A particle in a floor plan of 13 rectangles

· A B · ·
· C D · ·
· E F · ·
G H I J K
L · · · M

The columns are 1, 2, 1, 3 and 1 wide, and the rows, from the top, 1, 2, 4, 2 and 3 high. Bound the lowest eigenvalue λ of the continuum −∇² in the lettered region, with ψ = 0 on its walls. How is the kinetic energy shared between the directions?

Bounds, including the ranges in percent, are rounded outwards (lower ones down, upper ones up). Gaps and those ranges come from the printed bounds.

Enlarging the region lowers λ, so the enclosing 8×12 box gives λ ≥ π²(1/64 + 1/144) ≥ 0.2227. Rounding it into a disc of the same area 43 also lowers it (Faber–Krahn), so λ ≥ 2.4048²π/43 ≥ 0.4225. Along a wall-to-wall chord of length ℓ, the kinetic energy is at least π²/ℓ² per unit probability. Summed over the axis-parallel chords through a point, 1/ℓ² is 1/81 + 1/64 = 145/5184 in H and I; 1/64 + 1/25 = 89/1600 in G and K; 1/81 + 1/9 = 10/81 in A, B, C, D, E and F; 1/64 + 1/4 = 17/64 in J; 1/25 + 1 = 26/25 in L and M. So λ ≥ 145π²/5184 ≥ 0.2760.

The inscribed 3×9 rectangle ABCDEFHI gives λ ≤ 10π²/81 ≤ 1.219. A better trial state mixes the normalized ground states of two rectangles, each extended by zero: u₁ on ABCDEFHI (3×9, level 1.219) and u₂ on GHIJK (8×2, level 2.622). Where they overlap, (∫uᵢuⱼ, ∫∇uᵢ·∇uⱼ) is (0.127, 0.0352) for u₁u₂. These are rounded to the safe side, and ψ = 10u₁ + u₂ has ∫ψ² ≥ 103.54 and ∫|∇ψ|² ≤ 125.226, so λ ≤ 1.210.

Hersch's method gives each shared edge its own number p, and adds p∫ψ² over that edge to the energy on one side and −p∫ψ² on the other, which changes nothing in total. Each rectangle then separates into intervals with these Robin coefficients at their ends (∞ at walls), and λ is at least the lowest rectangle's level. The table gives each interval's two coefficients and its ground state, with rounded constants and coordinates measured within the rectangle, and adds up the exact levels, each rounded down.

rectangle | x ends: ground state | y ends: ground state | level ≥
A | (∞, 0.58): sin(1.04x) | (−0.98, ∞): sin(0.244(1−y)) | 1.081 + 0.059 = 1.140
B | (−0.58, ∞): sin(1.08(1−x)) | (−1, ∞): (1−y) | 1.159
C | (∞, 0.62): sin(1.05x) | (−0.3, 0.98): sin(0.178(2−y) + 0.18) | 1.106 + 0.031 = 1.137
D | (−0.62, ∞): sin(1.03(1−x)) | (−0.25, 1): sin(0.288(2−y) + 0.28) | 1.057 + 0.082 = 1.139
E | (∞, 0.59): sin(1.04x) | (−0.01, 0.3): cos(0.222y + 0.045) | 1.087 + 0.049 = 1.136
F | (−0.59, ∞): sin(1.06(1−x)) | (−0.12, 0.25): sin(0.0462(4−y) + 0.18) | 1.133 + 0.002 = 1.135
G | (∞, −1.22): sinh(0.831x) | (2.95, ∞): sin(1.36(2−y)) | −0.690 + 1.837 = 1.147
H | (1.22, 0.29): sin(0.714x + 0.53) | (∞, 0.01): sin(0.792y) | 0.509 + 0.626 = 1.135
I | (−0.29, 1.15): sin(0.638(1−x) + 0.51) | (∞, 0.12): sin(0.855y) | 0.406 + 0.731 = 1.137
J | (−1.15, 1.22): sinh(1.15(3−x) + 1.8) | (∞, ∞): sin(πy/2) | −1.323 + 2.467 = 1.144
K | (−1.22, ∞): sinh(0.831(1−x)) | (2.95, ∞): sin(1.36(2−y)) | −0.690 + 1.837 = 1.147
L | (∞, ∞): sin(πx) | (∞, −2.95): sinh(2.95y) | 9.869 − 8.703 = 1.166
M | (∞, ∞): sin(πx) | (∞, −2.95): sinh(2.95y) | 9.869 − 8.703 = 1.166

Hence λ ≥ 1.135, set by F and H. Subdividing tightens this. Each row below uses the optimal p on its grid for the lower bound, and Rayleigh–Ritz with piecewise biquadratic functions for the upper one. Graded parts grow as 1:3:5:… from both ends.

parts per side | numbers p | functions | lower | upper | gap/upper | time
1 | 15 | 31 | 1.137 | 1.192 | 4.6% | 8 ms
2 equal | 82 | 165 | 1.151 | 1.179 | 2.4% | 20 ms
4 equal | 372 | 745 | 1.162 | 1.176 | 1.2% | 50 ms
8 equal | 1576 | 3153 | 1.1690 | 1.1746 | 0.48% | 0.2 s
8 graded | 1576 | 3153 | 1.1716 | 1.1741 | 0.21% | 0.2 s
16 graded | 6480 | 12961 | 1.17325 | 1.17394 | 0.059% | 0.7 s

The certificate's 1.135 closes 95% of the gap between Faber–Krahn's 0.4225 and the upper bound 1.17394.

Let T be the ground state's kinetic energy along the x axis. Multiplying that term by t is the same as dividing lengths along the axis by √t, and the new level is at most 1.17394 + (t − 1)T.

t | lower | upper | hence
0.25 | 0.39234 | 0.39246 | T ≤ 1.05
0.64 | 0.80577 | 0.80624 | T ≤ 1.03
0.81 | 0.98155 | 0.98229 | T ≤ 1.02
1.21 | 1.3742 | 1.3762 | T ≥ 0.953
1.44 | 1.5766 | 1.5797 | T ≥ 0.915
4 | 2.45 | 2.67 | T ≥ 0.425

With 1.17325 ≤ λ ≤ 1.17394, T is 81% to 87% of λ along x (the best trial state has 84.4%).